Stretching zero-point energy of HBNH

Consider the 3 bonds of HBNH, leaving out all other motion: 1 is B–N (1.233 Å, a = 1.87 Å⁻¹); 2 is B–H (1.166 Å, a = 1.64 Å⁻¹); 3 is N–H (0.991 Å, a = 2.08 Å⁻¹). With Δrᵢ a bond's extension and aᵢ its Morse parameter, let xᵢ = aᵢΔrᵢ ∈ ℝ, pᵢ = −i∂/∂xᵢ and yᵢ = 1 − exp(−xᵢ). Wilson's kinetic matrix and B3LYP/def2-TZVPP force constants, rounded and without couplings under 0.4%, give symmetric matrices g and f. In cm⁻¹, H = p·gp + y·fy, with

p·gp = 9.56p₁² + 49.1p₂² + 77.6p₃² − 9.4(p₁p₂ + p₁p₃),
y·fy = 101000y₁² + 41100y₂² + 48000y₃² − 1500y₁y₃.

Bound its lowest eigenvalue E. All claims are about this model, not about experiment.

Bounds, including any figure marked "at least", are rounded outwards (lower ones down, upper ones up); within lower bounds, ε and d·η/2 are rounded up, and the bonds' energies down, while the full N is shrunk slightly. The percentages below come from the printed numbers.

Uncoupled, each bond would be a Morse oscillator with energy √(gᵢᵢfᵢᵢ) − gᵢᵢ/4, in all 980.239 + 1408.292 + 1910.574 = 4299.105. Since |2gᵢⱼpᵢpⱼ| ≤ ε(gᵢᵢpᵢ² + gⱼⱼpⱼ²) for ε = |gᵢⱼ|/√(gᵢᵢgⱼⱼ), and likewise for f, paying for the cross terms leaves the shares (0.61, 0.783, 0.827) of the gᵢᵢ and (0.989, 1, 0.989) of the fᵢᵢ. So E ≥ 761.76 + 1247.4 + 1729.38 = 3738.54, and with one quantum in bond 1 the next level is at least 5253.33.

Completing a square with any vector field F(x) gives p·gp ≥ div F − F·g⁻¹F. Take F = N(y − η) for a matrix N with diagonal d, so that div F = Σdᵢ(1 − yᵢ), and put η = f⁻¹d/2. What remains is a quadratic form, and

E ≥ tr N − d·η/2 whenever f − Nᵀg⁻¹N ⪰ 0.

For N = diag(719.8, 1272.3, 1786) that matrix has the pivots 42300, 4120, 3.55, and E ≥ 3778.1 − 27.85. The choice N = √(gf) makes the matrix vanish. Its trace is half the sum of the harmonic frequencies 1841.5, 2894.3, 3885.1, which before their rounding is at least 4310.414. It has d = (968.53, 1414.85, 1927.04) and η = (0.00494, 0.0172, 0.0202), whose unrounded values give d·η/2 ≤ 33.987. A rounded version that passes the test exactly is N = [968.52, −81.2, −80.49; −199.46, 1414.84, −3.75; −184.35, −4.48, 1927.03], which gives 4276.40.

From above, take the product of exp(−bᵢ(1 − mᵢ)xᵢ + bᵢyᵢ), with b = (102.8, 28.93, 24.87) and means ⟨y⟩ = m = (0.00501, 0.0173, 0.0202). Its energy is 2132.33 (kinetic) + 2132.36 (variances) + 34.27 (m·fm). Ritz's method multiplies it by polynomials in y. Each distance below is to the best opposite bound, 4276.5113 or 4276.5136, relative to the anharmonic correction 33.987.

method | bound | distance | time
N diagonal | ≥ 3750.25 | 1550% | 20 ms
N on bonds that meet (7 entries) | ≥ 4272.0 | 13% | 20 ms
N full (9 entries) | ≥ 4276.427 | 0.25% | 3 ms
degree 0 (1 function) | ≤ 4299.0 | 66% | 10 ms
degree 2 (10 functions) | ≤ 4276.95 | 1.3% | 20 ms
degree 4 (35 functions) | ≤ 4276.523 | 0.034% | 10 ms
degree 6 (84 functions) | ≤ 4276.5136 | 0.0068% | 20 ms

Temple's inequality, with the variance 2.172 at degree 6 and the next level's bound 5253.33, gives E ≥ 4276.5113. That beats the full N. So 4276.5113 ≤ E ≤ 4276.5136 for HBNH, and the uncoupled value is too high by at least 22.

Forcing some entries of N to zero, and maximizing its trace again, shows what the 3 kinds of pair with the largest |NᵢⱼNⱼᵢ| are worth; the loss is the fall in the lower bound. Couplings are relative to the geometric mean of the diagonal, and the correlation of the y's is the Ritz state's.

pairs | bonds | in g | in f | correlation | loss
(1,2) | B–N, B–H | −0.217 | 0 | −0.108 | 250
(1,3) | B–N, N–H | −0.173 | −0.011 | −0.078 | 250
(2,3) | B–H, N–H | 0 | 0 | −0.003 | 4.4

For other masses, recalculate the full N, and the Ritz value at degree 6 with b and m adapted to the new g. A deuteron on bond 2 makes g₂₂ = 26.62 and 3898.56 ≤ E ≤ 3898.68. A deuteron on bond 3 makes g₃₃ = 41.44 and 3759.33 ≤ E ≤ 3759.45. In this model deuterium therefore prefers bond 3 (N–H), by at least 130 cm⁻¹.

Gaps and ratios use the printed bounds unless stated. Intermediate decimals and uncertified values are each rounded from full precision. The final lower bound is from Temple's inequality. The rounded N that is printed proves less.